Order of two Bloch levels at Y in a rectangular lattice with plane group p2mg

A particle in the infinite continuum has H = −∇² + V, with

V = −0.6 C₁ + 0.3 C₂
C₁ = sin x sin y
C₂ = sin x sin 2y

The coordinates are the phases bᵢ·r of the cell's reciprocal basis, so ∇² = ∂x² + 2∂y², with energies in units of ħ²b₁²/2m. Reciprocal vectors G = (h, j) have integer entries, and |G|² = h² + 2j².

At Bloch vector k = (0, 1/2), sector A is odd under (x, y) → (−x, −y) and (x + π, −y). Sector B is even under (−x + π, y) and (−x, −y). Bound their lowest levels, E_A and E_B, and Δ = E_B − E_A.

Bounds are rounded outwards (lower ones down, upper ones up). Percentages and bounds on Δ come from the printed numbers.

Term by term V ≥ −(0.6×1 + 0.3×1) = −0.9, and subdividing the cell proves V ≥ v = −0.78.

Sector A has symmetrized waves of kinetic energy 0.5, 1.5, 4.5, …, of which nine are needed.

function | kinetic energy t | mean square
f₁ = sin(y/2) | 0.5 | 1/2
f₂ = sin x cos(y/2) | 1.5 | 1/4
f₃ = cos 2x sin(y/2) | 4.5 | 1/4
f₄ = sin(3y/2) | 4.5 | 1/2
f₅ = sin x cos(3y/2) | 5.5 | 1/4
f₆ = cos 2x sin(3y/2) | 8.5 | 1/4
f₇ = sin(5y/2) | 12.5 | 1/2
f₈ = sin x cos(5y/2) | 13.5 | 1/4
f₉ = cos 2x sin(5y/2) | 16.5 | 1/4

C₁f₁ = (1/2) f₂ − (1/2) f₅
C₂f₁ = (1/2) f₅ − (1/2) f₈
Vf₁ = −0.3 f₂ + 0.45 f₅ − 0.15 f₈
C₁f₂ = (1/4) f₁ − (1/4) f₃ + (1/4) f₄ − (1/4) f₆
C₂f₂ = (1/4) f₄ − (1/4) f₆ + (1/4) f₇ − (1/4) f₉
Vf₂ = −0.15 f₁ + 0.15 f₃ − 0.075 f₄ + 0.075 f₆ + 0.075 f₇ − 0.075 f₉

So f₁ has energy θ = 0.5, and squared couplings (after normalization) w₂ = 0.3²/2 = 0.045, w₅ = 0.45²/2 = 0.10125 and w₈ = 0.15²/2 = 0.01125. Orthogonal to f₁ and f₂, H ≥ t + v ≥ 4.5 − 0.78 = 3.72. So E = 0.432 is a lower bound if the Schur complement of H − E on f₁ and f₂ is nonnegative. Each other function lowers that by at most the product of its couplings over t + v − E, which leaves 1/2 × [[a, b], [b, c]], with
a = 0.068 − 0.10125/4.288 − 0.01125/12.288 ≥ 0.0434
c = 0.534 − 0.016875/3.288 − 0.0028125/7.288 − 0.005625/11.288 − 0.0028125/15.288 ≥ 0.5277
b = −0.15
As a > 0 and ac ≥ b², E_A ≥ 0.432. From above, f₁ + u f₂ has energy (0.5 − 0.3 u + 0.75 u²)/(1 + 0.5 u²), and u = 0.29 gives E_A ≤ 0.457.

Sector B starts at t = 0.5, 1.5, 4.5, …, of which nine are needed.

function | t | mean square
g₁ = cos(y/2) | 0.5 | 1/2
g₂ = sin x sin(y/2) | 1.5 | 1/4
g₃ = cos 2x cos(y/2) | 4.5 | 1/4
g₄ = cos(3y/2) | 4.5 | 1/2
g₅ = sin x sin(3y/2) | 5.5 | 1/4
g₆ = cos 2x cos(3y/2) | 8.5 | 1/4
g₇ = cos(5y/2) | 12.5 | 1/2
g₈ = sin x sin(5y/2) | 13.5 | 1/4
g₉ = cos 2x cos(5y/2) | 16.5 | 1/4

C₁g₁ = (1/2) g₂ + (1/2) g₅
C₂g₁ = (1/2) g₅ + (1/2) g₈
Vg₁ = −0.3 g₂ − 0.15 g₅ + 0.15 g₈
C₁g₂ = (1/4) g₁ − (1/4) g₃ − (1/4) g₄ + (1/4) g₆
C₂g₂ = (1/4) g₄ − (1/4) g₆ − (1/4) g₇ + (1/4) g₉
Vg₂ = −0.15 g₁ + 0.15 g₃ + 0.225 g₄ − 0.225 g₆ − 0.075 g₇ + 0.075 g₉

Here θ = 0.5, and w₂ = 0.3²/2 = 0.045, w₅ = 0.15²/2 = 0.01125 and w₈ = 0.15²/2 = 0.01125. Keeping g₁ and g₂, with E = 0.451 below 4.5 − 0.78:
a = 0.049 − 0.01125/4.269 − 0.01125/12.269 ≥ 0.0454
c = 0.5245 − 0.061875/3.269 − 0.0253125/7.269 − 0.005625/11.269 − 0.0028125/15.269 ≥ 0.5014
b = −0.15
As a > 0 and ac ≥ b², E_B ≥ 0.451. From above, g₁ + u g₂ has energy (0.5 − 0.3 u + 0.75 u²)/(1 + 0.5 u²), and u = 0.29 gives E_B ≤ 0.457.

So far −0.006 ≤ Δ ≤ 0.025, which leaves the order open. Now let P project on a sector's n functions of least kinetic energy, listed above or not. Ritz's upper bound ignores the rest. Schur's lower bound keeps the couplings to them, but lowers V to −0.78 among them. Aronszajn's lowers W = V + 0.78 ≥ 0 to WP(PWP)⁻¹PW, and also bounds the second level, which Temple's inequality needs.

sector | n | Ritz (upper) | Schur | Aronszajn | Temple | (upper − best lower)/splitting | time
A | 1 | 0.50 | 0.35 | 0.37 | 0.08 | 805% | 4 ms
A | 4 | 0.457 | 0.432 | 0.433 | 0.354 | 149% | 3 ms
A | 10 | 0.436132 | 0.436088 | 0.436089 | 0.435500 | 0.27% | 3 ms
A | 22 | 0.43609063 | 0.43609059 | 0.43609059 | 0.43608941 | 0.00025% | 4 ms
B | 1 | 0.50 | 0.36 | 0.38 | 0.32 | 743% | 3 ms
B | 4 | 0.4557 | 0.4517 | 0.4518 | 0.4312 | 24% | 3 ms
B | 10 | 0.452257 | 0.452245 | 0.452245 | 0.452078 | 0.074% | 3 ms
B | 22 | 0.45224599 | 0.45224595 | 0.45224595 | 0.45224476 | 0.00025% | 4 ms

Hence 0.01615532 ≤ Δ ≤ 0.01615540, and A is lower. Among all the levels at this k (uncertified), E_A is band 1 and E_B is band 2.

First-order perturbation theory gives Δ = 0, missing the splitting. Second order gives 0.5 − 0.045/1 − 0.10125/5 − 0.01125/13 ≈ 0.433885 for A, which is provably too low, by about 14% of |Δ|. For B it gives 0.5 − 0.045/1 − 0.01125/5 − 0.01125/13 ≈ 0.451885, which is provably too low, by about 2.2% of |Δ|.

Against E_B ≈ 0.452245954 (from a more precise calculation), at n = 10 the Ritz value, 0.452256817, is 0.000010863 too high and the Schur bound, 0.452245456, is 0.000000498 too low. The omitted part of the state has mean kinetic energy 17 and mean potential −0.05 (uncertified), where the bound assumes −0.78. Giving every omitted function the least of their kinetic energies, 16.5, makes the Schur bound 0.452244632, which multiplies its error by 2.7. Using the floor −0.9 instead makes the Schur bound 0.452245369, which multiplies its error by 1.2.